The ground-state spin of Cr₉Fe₂ as an 11-site fragment of the face-centred cubic lattice

Sites 1, 3 are Fe³⁺ (s = 5/2); sites 2, 4…11 are Cr³⁺ (s = 3/2). H = Σ J Sᵢ·Sⱼ over 18 bonds (model values, cm⁻¹):
J = 20 on 1–4, 3–5
J = 10 on 2–8, 4–7, 4–8, 5–8, 5–9, 6–8, 8–10, 8–11
J = 8 on 2–4, 2–5, 4–6, 5–6, 7–10, 9–11
J = −4 on 1–7, 3–9
Without diagonalizing, which total spin from 1/2 to 37/2 has the least energy E(S)? M is the total Sᶻ.

Bounds, including those in the coupled state's steps, are rounded outwards (lower ones down, upper ones up) unless marked “about”. Differences and the percentage come from the printed bounds.

Lieb–Mattis fails on the loop 2–4–8–2, with its 3 antiferromagnetic bonds. A best collinear state turns 4, 5, 10, 11 down and frustrates 2–8, 6–8, for an energy −468 + 2×45 = −378 and |M| = 13/2.

S(A) sums the spins on the sites A, and a ⊗ b → c gives the sizes of two spins and of their sum. In a coupled state Sᵢ acts as gᵢS(A) (projection theorem), with g = 1 at first. Joining A to B adds the energy K times the product S(A)·S(B), where K = Σ J gᵢgⱼ over the bonds between them:
  Align S(1,2,6) to 11/2: g = 3/11 for s = 3/2 and 5/11 for s = 5/2.
  Align S(3,8,9) to 11/2: g = 3/11 for s = 3/2 and 5/11 for s = 5/2, inner bonds −4×3.75 = −15.
  Align S(5,11) to 3: g = 1/2.
  S(3,8,9) with S(5,11), 11/2 ⊗ 3 → 5/2: product (8.75 − 35.75 − 12)/2 = −19.5, K = 20×(5/11)×(1/2) + 3×10×(3/11)×(1/2) + 8×(3/11)×(1/2) = 107/11, energy −4173/22; g scales by (35.75 − 19.5)/8.75 = 13/7 and −6/7.
  S(3,5,8,9,11) with S₇, 5/2 ⊗ 3/2 → 4: product (20 − 8.75 − 3.75)/2 = 3.75, K = 0, energy 0; g scales by (8.75 + 3.75)/20 = 5/8 and 3/8.
  S(3,5,7,8,9,11) with S₁₀, 4 ⊗ 3/2 → 5/2: product (8.75 − 20 − 3.75)/2 = −7.5, K = 8×(3/8) + 10×(195/616) = 1899/308, energy < −46.241; g scales by (20 − 7.5)/8.75 = 10/7 and −3/7.
  S(1,2,6) with S(3,5,7…11), 11/2 ⊗ 5/2 → 8: product (72 − 35.75 − 8.75)/2 = 13.75, K = −4×(5/11)×(15/28) + 2×8×(−75/196)×(3/11) + 2×10×(3/11)×(975/2156) = −150/847, energy −375/154; g scales by (35.75 + 13.75)/72 = 11/16 and 5/16.
  S(1,2,3,5…11) with S₄, 8 ⊗ 3/2 → 13/2: product (48.75 − 72 − 3.75)/2 = −13.5, K = 20×(5/16) + 2×8×(3/16) + 10×(75/448) + 10×(4875/34496) > 12.33731, energy < −166.553.
So min E ≤ −15 − 4173/22 − 46.241 − 375/154 − 166.553 < −419.91, with S = 13/2. A matrix-product state certifies E(11/2) ≤ −448.43. Any sector with a lower bound above that is out.

Split H − 47M into solvable pieces, whose minima add up to a lower bound. M′ is a piece's own M:
  −4 S₁·S₇ is least at 5/2 ⊗ 3/2 → 4: 4×(−3.75) = −15; likewise S₃·S₉
  8 S₇·S₁₀ − 24M′ is least at 3/2 ⊗ 3/2 → 2: 8×(−0.75) − 24×2 = −54; likewise S₉·S₁₁
  2 S₈·S₁₀ − 3M′ is least at 3/2 ⊗ 3/2 → 1: 2×(−2.75) − 3×1 = −8.5; likewise S₈·S₁₁
  4 S₄·S(1,2) − 13M′ is least at 3/2 ⊗ 4 → 5/2: 4×(−7.5) − 13×(5/2) = −62.5; likewise S₄·S(1,6), S₅·S(2,3) and S₅·S(3,6)
  6 S₄·S(1,7) − 21M′ is least at 3/2 ⊗ 4 → 5/2: 6×(−7.5) − 21×(5/2) = −97.5; likewise S₅·S(3,9)
  2 S₄·S(1,8) is least at 3/2 ⊗ 4 → 5/2: 2×(−7.5) = −15; likewise S₅·S(3,8)
  2 S₄·S(1,2,7,8) is least at 3/2 ⊗ 7 → 11/2: 2×(−12) = −24; likewise S₄·S(1,6,7,8), S₅·S(2,3,8,9) and S₅·S(3,6,8,9)
  6 S₈·S(2,6) − 21M′ is least at 3/2 ⊗ 3 → 5/2: 6×(−3.5) − 21×(5/2) = −73.5
  8 S₈·S(10,11) − 20M′ is least at 3/2 ⊗ 3 → 3/2: 8×(−6) − 20×(3/2) = −78
  S(2,4,8)² is least at spin 1/2: 0.75; likewise S(2,5,8)², S(4,6,8)² and S(5,6,8)²
Bonds in several pieces get their full J: 6 + 2×4 + 3×2 = 20 on 1–4; 4 + 2×2 = 8 on 2–4; 6 + 2×2 = 10 on 2–8, 4–7; 5×2 = 10 on 4–8; 8 + 2 = 10 on 8–10 (and bonds equivalent by symmetry). The pieces' fields total 21 + 2×13 = 47 on 1…6; 24 + 21 = 45 on 7, 9; 21 + 20 + 2×3 = 47 on 8; 24 + 20 + 3 = 47 on 10, 11. The field missing on single spins costs at most 2×2×(3/2) = 6. Subtract the squares' s(s+1) terms, 45. The sum is −2×15 − 2×54 − 2×8.5 − 4×62.5 − 2×97.5 − 2×15 − 4×24 − 73.5 − 78 + 4×0.75 − 6 − 45 = −925.5, so at M = S, E(S) ≥ −925.5 + 47S. That reaches −448.43 at S ≈ 10.15, and excludes S ≥ 21/2.

A moment bound minimizes ⟨H⟩ requiring only ⟨O†O⟩ ≥ 0 for spin polynomials O of a given degree (at degree 3, scalars and vectors on connected sites), and that S² acts as S(S+1) in the moments used. Optimality adds two facts about a sector's lowest state: ⟨[H, Sᵢ·Sⱼ×Sₖ]⟩ = 0, and ⟨[O, [H, O]]⟩ ≥ 0 for O = Σ c Sᵢ·Sⱼ. Certified bounds on E(S) (costs are for S = 11/2), with a dash where one wasn't run:
S | multiplets | degree 1 (26 moments, <0.1 s) ≥ | degree 2 (612, 0.5 s) ≥ | + optimality (612, 1 s) ≥ | + degree 3 (2848, 10 s) ≥ | trial ≤
1/2 | 47,151 | −539.15 | −412.86 | – | – | –
3/2 | 87,254 | −554.20 | −420.93 | – | – | –
5/2 | 114,911 | −568.75 | −428.90 | – | – | –
7/2 | 127,520 | −583.22 | −437.35 | – | – | –
9/2 | 125,581 | −597.60 | −445.90 | −445.37 | −443.20 | −442.68
11/2 | 112,162 | −609.42 | −451.67 | −451.16 | −448.88 | −448.43
13/2 | 91,777 | −615.34 | −450.98 | −450.41 | −447.25 | −446.71
15/2 | 69,096 | −612.68 | −440.81 | – | – | –
17/2 | 47,901 | −602.31 | −425.02 | – | – | –
19/2 | 30,522 | −585.96 | −403.00 | – | – | –
The spins not listed are already excluded.

Degree 1 removes none; degree 2 removes S = 1/2 to 9/2, 15/2, 17/2 and 19/2; optimality removes none; degree 3 removes S = 13/2. E(11/2) is enclosed to 0.45 cm⁻¹ (0.10% of 448.43). So the ground state has S = 11/2, and not the collinear 13/2. The lowest level of another spin lies between −447.25 + 448.43 = 1.18 and −446.71 + 448.88 = 2.17 cm⁻¹ higher. In H − hM, no higher spin crosses before h = 1.18 cm⁻¹, about 1.3 T at g = 2 (0.9337 cm⁻¹ per tesla).

Uncertified mean ⟨Sᶻᵢ⟩ at M = S = 11/2 in the last relaxation (trial state in brackets): 2.10 (2.10) on {1,3}, 1.27 (1.26) on {2,6}, −1.13 (−1.13) on {4,5}, 1.12 (1.13) on {7,9}, 0.33 (0.35) on {8}, −0.78 (−0.79) on {10,11}. Over all sites they add up to M, apart from rounding.